Consistent marginals for the spin-(5/2, ½) XXZ chain

Each cell n ∈ ℤ has spins aₙ and bₙ of lengths 5/2 and ½ (ħ = 1), and

H = Σₙ [aˣₙbˣₙ + aʸₙbʸₙ + bˣₙaˣₙ₊₁ + bʸₙaʸₙ₊₁ + 0.5 (aᶻₙbᶻₙ + bᶻₙaᶻₙ₊₁)].

Bound the ground-state energy per cell, e, by requiring a cluster's density matrix to look translation invariant.

Gaps and percentages come from the printed, rounded numbers, unless stated otherwise.

On the consecutive sites a₁, b₁, a₂, b₂, a₃ (written a₁…a₃), sharing each term equally among its copies gives

K = (1/2) (aˣ₁bˣ₁ + aʸ₁bʸ₁ + aˣ₂bˣ₂ + aʸ₂bʸ₂ + bˣ₁aˣ₂ + bʸ₁aʸ₂ + bˣ₂aˣ₃ + bʸ₂aʸ₃) + (1/4) (aᶻ₁bᶻ₁ + aᶻ₂bᶻ₂ + bᶻ₁aᶻ₂ + bᶻ₂aᶻ₃),

whose translates add up to H. The lowest sectors of K begin at −2.83649 for total Sᶻ = ±½ (106 states), −2.808 for ±3/2 (98) and −2.748 for ±5/2 (82). So e ≥ −2.83649 (bounds are verified and rounded outwards). Averaged over translations, the true state has the same reduced density matrix (marginal) on a₁b₁a₂ and a₂b₂a₃, and minimizing ⟨K⟩ under that condition raises the bound to −2.83342. To see what matters, each row below requires one more operator to have the same mean on all its copies in the cluster. Each was picked for its gain and simplicity, from up to 13 tried at that step. Any last rows that gained almost nothing are left out.

operator | copies' means in the previous optimal density matrix | e ≥ | part of the full gain so far | lost if only this row is dropped (from unrounded values)
(aᶻₙ)² | 0.84, 1.00, 0.84 | −2.83455 | 63% | 48%
aˣₙbˣₙ + aʸₙbʸₙ | −1.358, −1.333 | −2.83369 | 91% | 3%
bˣₙaˣₙ₊₁ + bʸₙaʸₙ₊₁ | −1.342, −1.347 | −2.83358 | 95% | 3%

The multipliers of these conditions add terms that cancel between translates. Rounded, they give the certificate

K′ = 0.46 (aˣ₁bˣ₁ + aʸ₁bʸ₁) + 0.54 (aˣ₂bˣ₂ + aʸ₂bʸ₂) + 0.54 (bˣ₁aˣ₂ + bʸ₁aʸ₂) + 0.46 (bˣ₂aˣ₃ + bʸ₂aʸ₃) + 0.25 aᶻ₁bᶻ₁ + 0.25 aᶻ₂bᶻ₂ + 0.25 bᶻ₁aᶻ₂ + 0.25 bᶻ₂aᶻ₃ − 0.01 (aᶻ₁)² + 0.02 (aᶻ₂)² − 0.01 (aᶻ₃)².

The lowest sectors of K′ begin at −2.83358 for total Sᶻ = ±½, −2.812 for ±3/2 and −2.766 for ±5/2. So e ≥ −2.83358. The full −2.83342 uses all the conditions, in a separate certificate.

Matrix-product states of bond dimension χ give e ≤ −2.792 (χ = 2), −2.803 (χ = 4) and −2.805 (χ = 8 to 32). The best product state found has −2.500, so the correlation energy is about 0.305. The table's three lower bounds impose no condition, equal means for the terms of H, and equal marginals. The gap from the third to −2.805 is given relative to the correlation energy.

best cluster tried of each length | states | no condition | terms of H | marginals | gap | time
a₁b₁a₂ | 72 | −2.867 | −2.867 | −2.867 | 20% | 0.05 s
a₁…b₂ | 144 | −2.945 | −2.867 | −2.867 | 20% | 0.08 s
a₁…a₃ | 864 | −2.83649 | −2.834 | −2.83342 | 9.3% | 0.8 s
a₁…b₃ | 1728 | −2.890 | −2.8334 | −2.832 | 8.9% | 3 s

Hence −2.832 ≤ e ≤ −2.805. The lower bound comes from the marginals on a₁…b₃, by a separate certificate that is not printed. On a₁…b₃, operators outside H close 5% of the gap left at −2.8334.

uncertified mean | optimum on 5 spins | on 6 | trial state
aˣₙbˣₙ + aʸₙbʸₙ | −1.345 | −1.346 | −1.328
bˣₙaˣₙ₊₁ + bʸₙaʸₙ₊₁ | −1.345 | −1.346 | −1.328
aᶻₙbᶻₙ | −0.143 | −0.140 | −0.150
bᶻₙaᶻₙ₊₁ | −0.143 | −0.140 | −0.150
(aᶻₙ)² | 0.941 | 0.937 | 1.033

The optimum has entropy 1.00 bits on a₁…a₃ but 2.11 on a₁b₁a₂, a drop that no translation-invariant state can have. On a₁…b₃ the drop is 2.1 bits.

With coefficient g on O = aᶻₙbᶻₙ + bᶻₙaᶻₙ₊₁, equal marginals within a₁…a₃ and freshly optimized trial states with χ ≤ 16 give:

g | e ≥ | e ≤ | product state | gap | ⟨O⟩ at the optimum | in the trial state
0.25 | −2.765 | −2.734 | −2.500 | 13% | −0.266 | −0.269
0.5 | −2.83342 | −2.805 | −2.500 | 9.3% | −0.287 | −0.300
0.75 | −2.908 | −2.884 | −2.500 | 6.3% | −0.309 | −0.340
1 | −2.990 | −2.978 | −2.500 | 2.5% | −0.996 | −0.457
1.5 | −4.07783 | −4.07724 | −3.75000 | 0.18% | −2.288 | −2.290